Weighted Anderson clusters for a spin-1 Heisenberg strip with three sites, one triangle and one square per cell

Each cell n ∈ ℤ has spins aₙ, bₙ and cₙ of length 1 (ħ = 1), and

H = Σₙ [aₙ·bₙ + bₙ·cₙ + aₙ·cₙ + bₙ·aₙ₊₁ + cₙ·bₙ₊₁].

Bound the ground-state energy per cell, e, by sharing each coupling among its copies in a finite cluster, equally and then optimally.

Gaps come from the printed, rounded bounds.

If the translates of K add up to H, then e is at least K's lowest level. All bounds are verified and rounded outwards. On the consecutive sites a₁, b₁, c₁, a₂, b₂ (written a₁…b₂), equal shares give

K = (1/2) (a₁·b₁ + a₂·b₂) + b₁·c₁ + a₁·c₁ + b₁·a₂ + c₁·b₂.

The lowest sectors of K begin at −5.374 for total spin 0 (6 multiplets), −5.792 for 1 (15), −4.656 for 2 (15) and −2.556 for 3 (10). So e ≥ −5.792.

The lowest multiplet has ⟨a₁·b₁⟩ = 0.59 and ⟨a₂·b₂⟩ = −1.21. To first order, moving part of a positive coupling to a copy with a higher mean raises the level. Optimizing and rounding gives

K = 0.9 a₁·b₁ + 0.1 a₂·b₂ + b₁·c₁ + a₁·c₁ + b₁·a₂ + c₁·b₂.

The lowest sectors of K begin at −5.175 for total spin 0, −5.4091 for 1, −4.524 for 2 and −2.491 for 3. So e ≥ −5.410.

Matrix-product states of bond dimension χ give e ≤ −3.842 (χ = 2), −4.408 (χ = 4), −4.490 (χ = 8), −4.566 (χ = 16), −4.616 (χ = 32) and −4.623 (χ = 48). For 8 of the 13 clusters tried, picked by their results, the table has the lower bound with equal shares, that level's total spin, and the bound with optimized shares. A gap is the distance to −4.623 as a fraction of |e| ≈ 4.623.

cluster | spins | states | equal shares | total spin | gap | optimized | gap | time
c₁…a₃ | 5 | 243 | −5 | degenerate | 8.2% | −5 | 8.2% | 0.01 s
a₁…c₂ | 6 | 729 | −5.456 | 0 | 18% | −5.384 | 16% | 0.05 s
b₁…a₃ | 6 | 729 | −5.692 | 0 | 23% | −4.958 | 7.2% | 0.08 s
c₁…b₃ | 6 | 729 | −5.692 | 0 | 23% | −4.958 | 7.2% | 0.07 s
a₁…a₃ | 7 | 2187 | −5.024 | 1 | 8.7% | −4.902 | 6.0% | 0.09 s
c₁…a₄ | 8 | 6561 | −4.853 | 1 | 5.0% | −4.825 | 4.4% | 0.2 s
b₁…a₄ | 9 | 19683 | −5.171 | 1 | 12% | −4.764 | 3.0% | 1 s
c₁…b₄ | 9 | 19683 | −5.171 | 1 | 12% | −4.764 | 3.0% | 1 s

So −4.764 ≤ e ≤ −4.623. The lower bound comes from the row b₁…a₄, by a separate certificate that is not printed. The cluster a₁…c₂, which cuts b₀·a₁, c₀·b₁ on the left and b₂·a₃, c₂·b₃ on the right, leaves an optimized gap of 0.761, which is 2.3 times the 0.335 of b₁…a₃, which cuts a₁·b₁, a₁·c₁, c₀·b₁ on the left and a₃·b₃, a₃·c₃, c₂·b₃ on the right. On a₁…a₃ optimizing gains 0.122. With the rest kept equal, reweighting aₙ·bₙ alone recovers 56% of the unrounded gain; bₙ·cₙ alone, 14%; aₙ·cₙ alone, 8%; bₙ·aₙ₊₁ alone, 19% (separate gains need not add up).

On c₁…b₄, the rounded shares below, listed from left to right, prove e ≥ −4.766. This cluster's −4.764 in the table above uses the shares before rounding. At the optimum, some state of the lowest level gives all copies of a term one mean. The means are uncertified.

term | copies' means at equal shares | new shares | common mean at the optimum | trial state
aₙ·bₙ | −0.03, 0.05, −1.44 | 0.36, 0.63, 0.01 | −0.512 | −0.507
bₙ·cₙ | −0.40, −1.01 | 0.39, 0.61 | −0.509 | −0.507
aₙ·cₙ | −1.61, −1.02 | 0.34, 0.66 | −1.078 | −1.038
bₙ·aₙ₊₁ | −1.44, −1.43 | 0.62, 0.38 | −1.357 | −1.285
cₙ·bₙ₊₁ | −1.38, −1.04, −1.29 | 0.35, 0.48, 0.17 | −1.307 | −1.286

Periodic rings have the uncertified energies per cell −4.0000 for 2 cells (above [−4.764, −4.623]) and −4.3522 for 3 (above).

With coupling J on cₙ·bₙ₊₁, the cluster a₁…b₂ has these rounded best shares. The upper bounds use χ ≤ 16.

J | equal-share bound | shares of aₙ·bₙ | e ≥ | e ≤
0.25 | −4.879 | 1, 0 | −4.300 | −3.805
0.5 | −5.146 | 1, 0 | −4.651 | −4.011
1.5 | −6.533 | 0.75, 0.25 | −6.268 | −5.240
2 | −7.334 | 0.75, 0.25 | −7.145 | −5.986